Moments of a positive wave function for a sextic potential on the half-line

A particle on the half-line x > 0, with ψ(0) = 0, has H = −d²/dx² + V with V = x⁶/4 − 2x⁴ + 2x² (ħ²/2m = 1). E₀ is its lowest energy. Enclose E₀ by the method of Handy and Bessis, with no trial state.

Bounds are rounded outwards (lower ones down, upper ones up). Gaps and percentages come from the rounded numbers as printed.

Writing ψ = xf(x) makes f a radial function in 3 dimensions, with ∇²f = f″ + 2f′/x and weight x².

The lowest eigenfunction f is positive, so μₙ = (x²ⁿ e^(x² − x⁴/8), f) are moments of a positive measure; set μ₀ = 1. Moving H onto the test function gives Eμₙ = (H(x²ⁿ e^(x² − x⁴/8)), f), which fixes each next moment.

Eμ₀ = μ₁/2 − 6μ₀ gives μ₁ = 2E + 12. Now μ₁ ≥ 0, that is E ≥ −6.

Eμ₁ = −6μ₀ − 14μ₁ + 5μ₂/2 gives μ₂ = (4E² + 80E + 348)/5. By Cauchy–Schwarz, μ₀μ₂ − μ₁² ≥ 0, that is −4E² − 40E − 93 ≥ 0. Its real zeros are near −6.32 and −3.6771. It is negative for E ≥ −3.67, so E₀ < −3.67.

Eμ₂ = −20μ₁ − 22μ₂ + 9μ₃/2 gives μ₃ = (8E³ + 336E² + 4616E + 17712)/45. By Cauchy–Schwarz, μ₁μ₃ − μ₂² ≥ 0, that is −4E⁴ − 120E³ − 1021E² − 2940E − 1701 ≥ 0. Its real zeros are near −18.0, −6.29, −4.9091 and −0.763. It is negative on [−6, −4.91], so E₀ > −4.91.

So −4.91 ≤ E₀ ≤ −3.67, a gap of 25% of the zero-point energy (4.91). Numerically (uncertified) E₀ ≈ −3.921. On the same scale the lower bounds −6.00 and −4.91 miss it by 42% and 20%, and the upper by 5.1%.